Quantum bond vibrations in a C₁₂H₁₀²⁺ skeleton with one five-membered ring and one six-membered ring

In a Su–Schrieffer–Heeger model without Coulomb terms, 10 π electrons in all, each of spin ½, move on 12 carbon atoms, bonded along 1–2–3–4–5–6–2, 5–7–8–9–10–11–12–7. The one-electron matrix h has −t on each of the 13 bonds, and each t is the coordinate of its own untruncated oscillator, with the potential (t − 1)²/κ and the quantum ω. In units of an unstrained bond's hopping, κ = 0.6 and ω = 0.2. Enclose the ground energy E, counted from the free oscillators' zero-point energy.

Bounds are rounded outwards (lower ones down, upper ones up), and both terms of a bond's energy are rounded so as to lower it. The tables' gaps come from the printed numbers.

At t = 1, det(x + h) = (x − 1)(x + 1)(x¹⁰ − 12x⁸ + 49x⁶ − 2x⁵ − 79x⁴ + 10x³ + 43x² − 8x − 4). The occupied Hückel levels are −2.324, −1.947, −1.314, −1.000, −0.819, which before rounding give −14.810. A Lewis structure that doubles 1–2, 3–4, 5–6, 7–12, 8–9, at t = 1.6, gives E ≤ −5·2.6 = −13.

At any geometry the electrons' energy is at least −tr|X| − 2μ, with X = h − μ, and tr|X| ≤ tr(A + XA⁻¹X)/2 for every matrix A > 0. That is quadratic in the t's, so H lies above a set of softened harmonic oscillators. For μ = 0 and a diagonal A, each atom adds −A/2. A bond gains −ct², with c the mean of 1/A on its two atoms, and its ground energy is −c/(1 − κc) + (ω/2)(√(1 − κc) − 1).
A = 2.1, as in McClelland's bound, gives E ≥ −12·1.05 − 13(0.6667 + 0.0155) = −21.4686. Better, take A = 1.5 on the one atom with one bond, 2 on the eight atoms with two bonds and 2.4 on the three atoms with three bonds:
one bond of type 1–3: c = 13/24, 1 − κc = 27/40, energy −0.8025 − 0.0179
five bonds of type 2–2: c = 1/2, 1 − κc = 7/10, energy −0.7143 − 0.0164
six bonds of type 2–3: c = 11/24, 1 − κc = 29/40, energy −0.6322 − 0.0149
one bond of type 3–3: c = 5/12, 1 − κc = 3/4, energy −0.5556 − 0.0134
So E ≥ −(1·1.5 + 8·2 + 3·2.4)/2 − 1·0.8204 − 5·0.7307 − 6·0.6471 − 1·0.569 = −21.2755.

From above, relaxing the bonds to t = 1 + κp, with p the bond order, moves the levels to −3.07, −2.63, −1.77, −1.44, −1.20, at an elastic cost of 2.707. From the unrounded levels, that determinant gives E ≤ −17.491, and mixing in states with one phonon and one electron–hole pair gives E ≤ −17.584 (30 ms). The unrounded levels' HOMO–LUMO gap goes from 0.291 to 0.593. The tables give upper minus lower bound relative to the upper bound's gain over Hückel, here 2.774. The choice A = |X|, with μ at the Fermi level, makes the inequality exact at one geometry. At the relaxed one its diagonal is 1.43, 2.20, 1.67, 1.77, 2.03, 1.56, 2.14, 1.80, 1.88, 1.82, 1.88, 1.80. The first two rows are worked above, and the last bound is a separate certificate with a full matrix A.
A | E ≥ | gap
a number | −21.4686 | 140%
by number of bonds | −21.2755 | 133%
|X| with every t ≈ 1.34 | no bound: the oscillators are unstable | undefined
|X| at the relaxed geometry | no bound: the oscillators are unstable | undefined
optimized (10 ms) | −17.980 | 14%

The optimized A leaves frequencies of 0.44, 0.47, 0.60, 0.61, 0.64, 0.66, 0.68, 0.68, 0.74, 0.75, 0.78, 0.81, 0.84 times ω. Against the determinant it loses 0.489, 12% of that in the potential's minimum and 88% in zero-point energy, while the phonon admixture gains 0.093. Uncertified:
bonds | Hückel p | relaxed t | mean t in the lower bound
1–2 | 0.73 | 1.44 | 1.43
2–3 | 0.37 | 1.18 | 1.22
2–6 | 0.55 | 1.35 | 1.31
3–4 | 0.63 | 1.44 | 1.39
4–5 | 0.61 | 1.33 | 1.31
5–6 | 0.28 | 1.14 | 1.22
5–7 | 0.54 | 1.34 | 1.31
7–8, 7–12 | 0.51 | 1.30 | 1.30
8–9, 11–12 | 0.71 | 1.44 | 1.41
9–10, 10–11 | 0.62 | 1.37 | 1.36

one change | range of relaxed t | E ≥, relaxed A | E ≥, optimized A | E ≤ | gap
ω = 0.03 | as above | unstable | −17.578 | −17.507 | 2.6%
ω = 0.3 | as above | unstable | −18.186 | −17.621 | 20%
ω = 0.5 | as above | unstable | −18.562 | −17.686 | 30%
ω = 1 | as above | unstable | −19.379 | −17.808 | 52%
κ = 0.1 | 1.03 to 1.07 | −15.370 | −15.363 | −15.274 | 19%
κ = 0.2 | 1.05 to 1.15 | −15.919 | −15.900 | −15.737 | 18%
κ = 0.3 | 1.08 to 1.22 | −16.463 | −16.427 | −16.200 | 16%
κ = 1.2 | 1.28 to 2.00 | unstable | −21.042 | −20.362 | 12%
κ = 1.5 | 1.32 to 2.30 | unstable | −22.579 | −21.759 | 12%